An infinite doubly bridged ribbon of HgH₂, with a cell of 6 bohr and model ions

The chain runs along x with period a = 6 bohr, and each cell holds Hg at (0, 0, 0) and H at ±(1/2, 2.9, 0), given as (x/a, y, z) with y and z in bohr. The atoms are clamped model ions, with Z = 2, r_c = 1 for Hg, and Z = 1, r_c = 0 for H (a bare nucleus). They repel as point charges, and attract an electron by −Z[erf(2r/r_c + 2) + erf(2r/r_c − 2)]/2r. Electrons, N = 4 per cell, move in all of three-dimensional space with kinetic energy p²/2 and repulsion 1/r (atomic units). Bound the ground-state energy per cell, e, in the limit of long periodic supercells. Then do the same for a second geometry (chain of edge-sharing tetrahedra), with N = 8. That chain runs along x with period a = 10.7 bohr, and each cell holds Hg at ±(1/4, 0, 0) and H at ±(0, 3.15, 0), ±(1/2, 0, 3.15), given as (x/a, y, z) with y and z in bohr.

Bounds are rounded outwards (lower ones down, upper ones up). Gaps, percentages and bounds on energy differences come from the printed numbers.

From below. Replace the repulsion by erf(r/s)/r with s = 2.5, which is smaller and has a positive Fourier transform. Its energy then lies above its tangent at any reference charge (Onsager). Neutralize each ion by Gaussian clouds ∝ exp(−r²/w²), with the charges Hg 1.1 (w = 2.6) + 0.9 (w = 2.7); H 0.6 (w = 0.55) + 0.4 (w = 0.88). The electrons become independent, and a cloud of charge q adds q erf(r/√(w² + s²))/r to its ion's potential, which makes it short-ranged:

r | 0.8 | 2 | 3 | 5 | 7
Hg | −0.10 | −0.43 | −0.16 | −0.021 | −0.0019
H | −0.83 | −0.14 | −0.034 | −0.0013 | ≈ 0

The constants per cell are −N/(s√π) = −0.9027 for the electrons' self-energy, −0.9215 for the clouds', and 0.2544 from the leftover repulsions Σqq′ erfc(d/√(w² + w′² + s²))/d between sites at distance d. They come from these pairs, at unrounded d:

pair | d | number per cell | energy
Hg–H | 4.173 | 4 | 0.2136
H–H | 5.800 | 1 | 0.0004
Hg–Hg | 6.000 | 1 | 0.0396
H–H | 6.000 | 2 | 0.0005
others | – | – | 0.0003

Neumann walls can only lower the levels, so cut space at a centred tube of cross-section 14 × 12. Outside it the potential exceeds −0.0085, so nothing there lies below the Fermi level, −0.212. Each screened ion's potential is negative from the walls on, so adding its mirror images lowers the potential inside and makes it periodic. Those bands are certified with 4468 cosine and plane waves, where a Schur complement for the others costs 0.038, and on 23 k-points, where concavity in k costs 0.0010. With both allowances they sum to at least −1.1165, and the occupied ones, with all but the farthest waves' part of that complement, are:

band | parity | near k = 0 | sampled range | electrons | energy
1 | even in y, even in z | −0.350 | −0.350 to −0.267 | 2 | −0.6300
2 | odd in y, even in z | −0.259 | −0.259 to −0.212 | 2 | −0.4742
The energies total −1.1042. Concavity, the farthest waves and rounding take off another 0.0123.

From above. Take Bloch orbitals that vanish on the walls (3983 waves, periodic parts frozen around each of 8 k-points). Confining the electric field to the tube can only raise its energy (Thomson), which bounds the electrostatics by an Ewald sum over mirror images, whose cores only repel. The freezing damps exchange at separation r by no more than a factor 1 − (r/26)², and what lies beyond is negative and dropped.

trial state | kinetic | ions and Hartree ≤ | exchange ≤ | e ≤ | time
unpolarized | 1.2277 | −2.2957 | −0.8883 | −1.956 | 3 s

The lower bound depends on the clouds as follows, each with its own s. The sums list the three constants in the order above, and gaps are relative to the trial state's exchange energy.

clouds | s | constants + bands | e ≥ | gap to −1.956, over 0.8883 | time
points (w = 0) | 3 | −0.7523 − 1.1284 + 0.1001 − 1.0330 | −2.814 | 97% | 14 s
Hg 2 (w = 2.6); H 1 (w = 0.67) | 2.5 | −0.9027 − 0.9296 + 0.2453 − 1.0994 | −2.687 | 82% | 15 s
Hg 1.1 (w = 2.6) + 0.9 (w = 2.7); H 0.6 (w = 0.55) + 0.4 (w = 0.88) | 2.5 | −0.9027 − 0.9215 + 0.2544 − 1.1165 | −2.687 | 82% | 15 s

At fixed clouds, s trades two losses, measured here in the best trial state: the dropped repulsion erfc(r/s)/r, mirror images included, and the energy of the density's fluctuations about its mean.

s | dropped repulsion | fluctuations | constants + bands | e ≥
1.1 | 0.0975 | 1.26 | −2.0516 − 1.3472 + 0.1069 − 0.2201 | −3.512
1.8 | 0.217 | 0.558 | −1.2538 − 1.0940 + 0.1648 − 0.6138 | −2.797
2.5 | 0.360 | 0.299 | −0.9027 − 0.9215 + 0.2544 − 1.1165 | −2.687
3.1 | 0.497 | 0.193 | −0.7280 − 0.8113 + 0.3546 − 1.5462 | −2.731
3.8 | 0.673 | 0.125 | −0.5939 − 0.7106 + 0.4938 − 2.0435 | −2.855

The walls can also be moved in. The spreads are the electrons' uncertified rms y and z.

tube | potential outside ≥ | e ≥ (Neumann) | spread | e ≤ (Dirichlet) | spread
11 × 9 | −0.075 | −2.732 | 2.74, 1.15 | −1.862 | 2.34, 1.18
12 × 10 | −0.038 | −2.703 | 2.70, 1.12 | −1.892 | 2.39, 1.21
14 × 12 | −0.0085 | −2.687 | 2.65, 1.10 | −1.956 | 2.59, 1.21

So −2.687 ≤ e ≤ −1.956, a gap of 0.183 per electron. Per cell it is 82% of the trial exchange energy and 37% of the upper bound's size. Narrowing the tube to 11 × 9 costs 0.045 below and 0.094 above. At s = 2.5 the two losses make up 49.2% and 40.9% of the gap, and the band sum's allowances 5.3%, which leaves 4.6% for the rest.

The second chain. With s = 2.5 and the clouds Hg 2 (w = 2.5); H 1 (w = 0.9), the pair terms include 0.423 from 8 Hg–H at 4.133, 0.121 from 2 Hg–Hg at 5.350 and 0.002 from 8 Hg–H at 8.621. In a tube of 15 × 15, the floor outside is −0.0062 and the bands fill to −0.269:

band | parity | near k = 0 | sampled range | electrons | energy
1 | even in y, even in z | −0.367 | −0.367 to −0.334 | 2 | −0.712
2 | even in y, even in z | −0.277 | −0.333 to −0.277 | 2 | −0.600
3 | odd in y, even in z | −0.269 | −0.270 to −0.269 | 2 | −0.539
4 | even in y, odd in z | −0.269 | −0.270 to −0.269 | 2 | −0.539
The energies total −2.390. Concavity, the farthest waves and rounding take off another 0.106.

trial state | kinetic | ions and Hartree ≤ | exchange ≤ | e ≤ | time
unpolarized | 2.307 | −4.493 | −1.766 | −3.95 | 2 s

clouds | s | constants + bands | e ≥ | gap to −3.95, over 1.766 | time
points (w = 0) | 3 | −1.505 − 2.257 + 0.219 − 2.322 | −5.87 | 109% | 12 s
Hg 2 (w = 2.5); H 1 (w = 0.9) | 2.5 | −1.805 − 1.847 + 0.547 − 2.496 | −5.61 | 94% | 12 s
Hg 1.1 (w = 2.4) + 0.9 (w = 2.7); H 0.6 (w = 0.66) + 0.4 (w = 1.2) | 2.5 | −1.805 − 1.837 + 0.563 − 2.532 | −5.62 | 95% | 12 s

s | dropped repulsion | fluctuations | constants + bands | e ≥
1.1 | 0.186 | 2.51 | −4.103 − 2.560 + 0.225 − 0.733 | −7.18
1.8 | 0.420 | 1.11 | −2.508 − 2.161 + 0.351 − 1.507 | −5.83
2.5 | 0.703 | 0.593 | −1.805 − 1.847 + 0.547 − 2.496 | −5.61
3.1 | 0.979 | 0.380 | −1.456 − 1.633 + 0.763 − 3.382 | −5.71
3.8 | 1.33 | 0.243 | −1.188 − 1.433 + 1.063 − 4.405 | −5.97

tube | potential outside ≥ | e ≥ (Neumann) | spread | e ≤ (Dirichlet) | spread
12 × 12 | −0.057 | −5.65 | 2.17, 2.17 | −3.89 | 2.05, 2.05
13 × 13 | −0.029 | −5.65 | 2.16, 2.16 | −3.93 | 2.08, 2.08
15 × 15 | −0.0062 | −5.61 | 2.12, 2.12 | −3.95 | 2.12, 2.12

So −5.61 ≤ e ≤ −3.95, a gap of 0.208 per electron. Per formula unit (1 in the first cell and 2 in the second), the second energy minus the first lies between −0.85 and 0.72, though the upper bounds alone differ by −0.02.